27 + 2 unequal charges on the sphere S⁵ with the logarithmic repulsion −ln r

29 classical particles lie on the unit sphere in ℝ⁶: 27 of kind A with charge q = 1 and 2 of kind B with charge q = 4. A pair at chord distance r has the energy qq′ times −ln r. Enclose the lowest total energy E₀.

Bounds are rounded outwards (lower ones down, upper ones up). Unless stated otherwise, gaps come from the printed bounds.

With t = x·y = 1 − r²/2, two unit charges have f(t) = −½ ln(2 − 2t). The zonal polynomials of S⁵ are P₁ = t, P₂ = (6t² − 1)/5, P₃ = (8t³ − 3t)/5, P₄ = (80t⁴ − 48t² + 3)/35, … By the addition theorem, Σ_ij z_i z_j P_k(t_ij) ≥ 0 for any weights z.

First take z = q. Then any h = Σ c_k P_k ≤ f with c₁, c₂, … ≥ 0 gives E₀ ≥ [1225c₀ − 59h(1)]/2, as Σq = 35 and Σq² = 59. That is the Delsarte–Yudin problem for M = 1225/59 ≈ 20.763 equal particles. If their low multipoles vanished, a particle's partners would have Σ t^j = M⟨t^j⟩ − 1, with the uniform average ⟨t^j⟩, that is −1, 2.4605, −1, 0.2977, … The best h of degree m touches f at the nodes t of their Gauss or Radau rule, with weights w, and proves 29.5 Σ w f. The table uses the unrounded t and w.
m | t (w) | f(t) | lower bound
1 | −0.051 (19.76) | −0.3713 | −216.5
2 | −1 (2.35), 0.078 (17.41) | −0.6931, −0.3061 | −205.33
3 | −0.555 (6.41), 0.191 (13.35) | −0.5672, −0.2404 | −201.94

A single h touches f at the same t for all pairs, whatever their charges. Instead give pairs of the kinds a and b their own h_ab = c_ab + Σ G_k[a, b] P_k ≤ f. If the matrices G_k are positive semidefinite, each multipole term T_k = ½ Σ_ij q_i q_j G_k[a_i, a_j] P_k(t_ij) is nonnegative, and E is a constant plus Σ_pairs qq′(f − h_ab) + Σ T_k. A certificate of degree 4, checked in interval arithmetic, is
h_AA = −0.29845 + 0.57045 P₁ + 0.26137 P₂ + 0.11958 P₃ + 0.03395 P₄
h_AB = −0.310888 + 0.52117 P₁ + 0.17433 P₂ + 0.03454 P₃ − 0.00959 P₄
h_BB = −0.326008 + 0.47615 P₁ + 0.11628 P₂ + 0.00998 P₃ + 0.00271 P₄
The G_k pass an exact positivity test, with determinants 1.6×10⁻⁶, 1.2×10⁻⁶, 4.0×10⁻⁷, 3.6×10⁻⁸. The constant is qq′c_ab for each pair, less ½q² Σ_k G_k[a, a] for each particle:
E₀ ≥ 351 × (−0.29845) + 216 × (−0.310888) + 16 × (−0.326008) − 13.5 × 0.98535 − 16 × 0.60512 = −200.108031.

Semidefinite programs give the best certificates. The middle columns are the dual optimum's nearest shell with at least 0.05 partners, as t (partners), and are uncertified.
degree | A around A | A around B | B around B | lower bound | seconds
1 | −0.009 (26) | −0.106 (27) | −0.213 (1) | −216.1 | 0.08
2 | 0.148 (22.46) | −0.027 (24.79) | −0.227 (1) | −204.67 | 0.1
4 | 0.35 (13.29) | 0.008 (26.23) | −0.191 (0.09) | −200.106 | 0.2
5 | 0.35 (13.29) | 0.008 (26.23) | −0.19 (0.09) | −200.106 | 0.3
9 | 0.349 (13.34) | 0.01 (25.94) | −0.188 (0.14) | −200.106 | 0.4
16 | 0.349 (13.34) | 0.01 (25.94) | −0.188 (0.14) | −200.106 | 0.7

The best of 800 numerical descents has its nearest pairs in these ranges (up to four in a row).
pairs | t (partners) | energy of all such pairs
A around A | 0.51 to 0.13 (12.67), 0.04 to 0.01 (0.59), −0.07 (0.15), −0.13 to −0.66 (11.63) | −113.975
A around B | 0 (27) | −74.860
B around B | −1 (1) | −11.090
So −200.106 ≤ E₀ ≤ −199.925. Relative to the correlation energy (the 29.88 saved over random positions), the gap is 6.7% with a single h of degree 3, and with matrices 54% at degree 1, 16% at 2, 0.61% at 4, 0.61% at 5, 0.61% at 9 and 0.61% at 16.

From unrounded values, the last gap comes from f − h on AA pairs (61%), T₄ (24%), T₇ (8%), T₂ (4%) and other terms, each no larger (3% in all). In the degree-16 certificate, the top eigenvectors of G₁, G₂, …, times the charges, weight a B 3.66, 2.66, 1.13, −1.13 times as much as an A, against the charge ratio 4.